Anharmonic zero-point energy of AsF₂

In dimensionless normal coordinates q ∈ ℝ³, without rotational and Coriolis terms, model AsF₂ by H = Σωᵢ(pᵢ² + qᵢ²)/2 + V₃ + V₄ + 0.006Σqᵢ⁶, with pᵢ = −i∂ᵢ. In cm⁻¹, ω₁ = 695 (As–F stretch), ω₂ = 665 (As–F stretch) and ω₃ = 262 (bend), and

V₃ = −24q₁³ − 8.8q₁²q₃ − 77q₁q₂² + 5.8q₁q₃² − 7.6q₃³,
V₄ = 1.2q₁⁴ + 7.7q₁²q₂² − 1.4q₁²q₃² + 1.4q₂⁴ − 2.9q₂²q₃² + 0.48q₃⁴.

These are the leading terms, rounded, of a fit to B3LYP/def2-TZVPP gradients, and the sextic wall is added by hand. Bound the lowest eigenvalue E. All claims are about this model, not about experiment.

Bounds, including any figure marked "at least", are rounded outwards (lower ones down, upper ones up), and the threshold for t is rounded up. Widths and percentages come from the printed numbers.

The wall is needed. Without it, the potential along q = t(0, 1, 1) is 463.5t² − 7.6t³ − 1.02t⁴, negative beyond t = 18.0, so a wave packet moved out there has arbitrarily low energy.

The harmonic ground state has energy 811, plus ¾(1.2 + 1.4 + 0.48) + ¼(7.7 − 1.4 − 2.9) = 3.16 from V₄ and 0.03375 from the wall. So E ≤ 814.19375. At second order, V₃'s mean slopes lower this by 71.6²/1390 + 15.8²/524 = 4.165, and its three-quantum states by 1.013 (0.732 from q₁q₂²). The result, 809.016, is no bound.

For polynomials Wᵢ(q), ‖(∂ᵢ + Wᵢ)ψ‖² ≥ 0 says that pᵢ² ≥ ∂ᵢWᵢ − Wᵢ². So E ≥ L if the potential plus Σωᵢ(∂ᵢWᵢ − Wᵢ²)/2 − L is a sum of squares. A semidefinite program finds W and Gram matrices of sizes 13 and 7, which are then made exact and checked. The slack is the distance from L to the best upper bound, 809.087, relative to the 5.11 by which the harmonic state lies above that.

terms in Wᵢ | coefficients | L | slack | time
linear | 7 | 603.0 | 4030% | 100 ms
linear, and qᵢ², qᵢ³ | 12 | 745.7 | 1240% | 100 ms
any quadratic (without qᵢ³) | 17 | 792.2 | 330% | 100 ms
cubic in qᵢ and one other mode | 30 | 808.31 | 15% | 90 ms
any cubic | 33 | 808.31 | 15% | 100 ms

Ritz's method gives E ≤ 810.07 with up to 2 quanta (10 states), 809.090 with up to 4 quanta (35 states) and 809.087 with up to 6 quanta (84 states). Up to 14 quanta change none of these digits.

The last certificate's largest terms are

W₁ ≈ 0.999q₁ − 0.069 − 0.036q₂² − 0.034q₁² − 0.007q₁q₃
W₂ ≈ 0.999q₂ − 0.077q₁q₂ + 0.004q₂q₃ − 0.002q₂q₃² + 0.002q₁²q₂
W₃ ≈ 0.998q₃ − 0.033 − 0.029q₃² − 0.015q₁² − 0.011q₂²

To first order, −77q₁q₂² calls for 2·(−77)/2025 = −0.076 as the coefficient of q₁q₂ in W₂; the optimum has −0.077. The dual program is a relaxation: it minimizes the energy over moments of q that obey just these inequalities. The next table gives the fall in L when one Wᵢ alone is kept linear, and uncertified moments for linear W / cubic W / the best Ritz state.

mode | loss | ⟨q⟩ | ⟨q²⟩ | ⟨q⁴⟩
1 (695) | 50 | 0.040 / 0.103 / 0.102 | 0.636 / 0.515 / 0.514 | 19.19 / 0.62 / 0.80
2 (665) | 47 | 0 | 0.707 / 0.505 / 0.504 | 38.58 / 0.57 / 0.76
3 (262) | 12 | 0.067 / 0.061 / 0.061 | 0.832 / 0.508 / 0.508 | 63.30 / 0.76 / 0.78

Of the first row's slack, the second row (one-mode terms) removes 69%, and the fourth (those and pairs of modes) 99.62%. For this model of AsF₂, 808.31 ≤ E ≤ 809.087, a width of 0.096% of E. The harmonic value 811 is too high by at least 1.9, and the second-order one is not excluded. With the wall raised from 0.006, the same methods give [808.71, 809.16] (width 0.45) at 0.018 and [809.08, 809.41] (width 0.33) at 0.06.

Gaps and ratios use the printed bounds unless stated. Intermediate decimals and uncertified values are each rounded from full precision. The final lower bound is the row 'any cubic', and needs its whole certificate, not just the terms printed.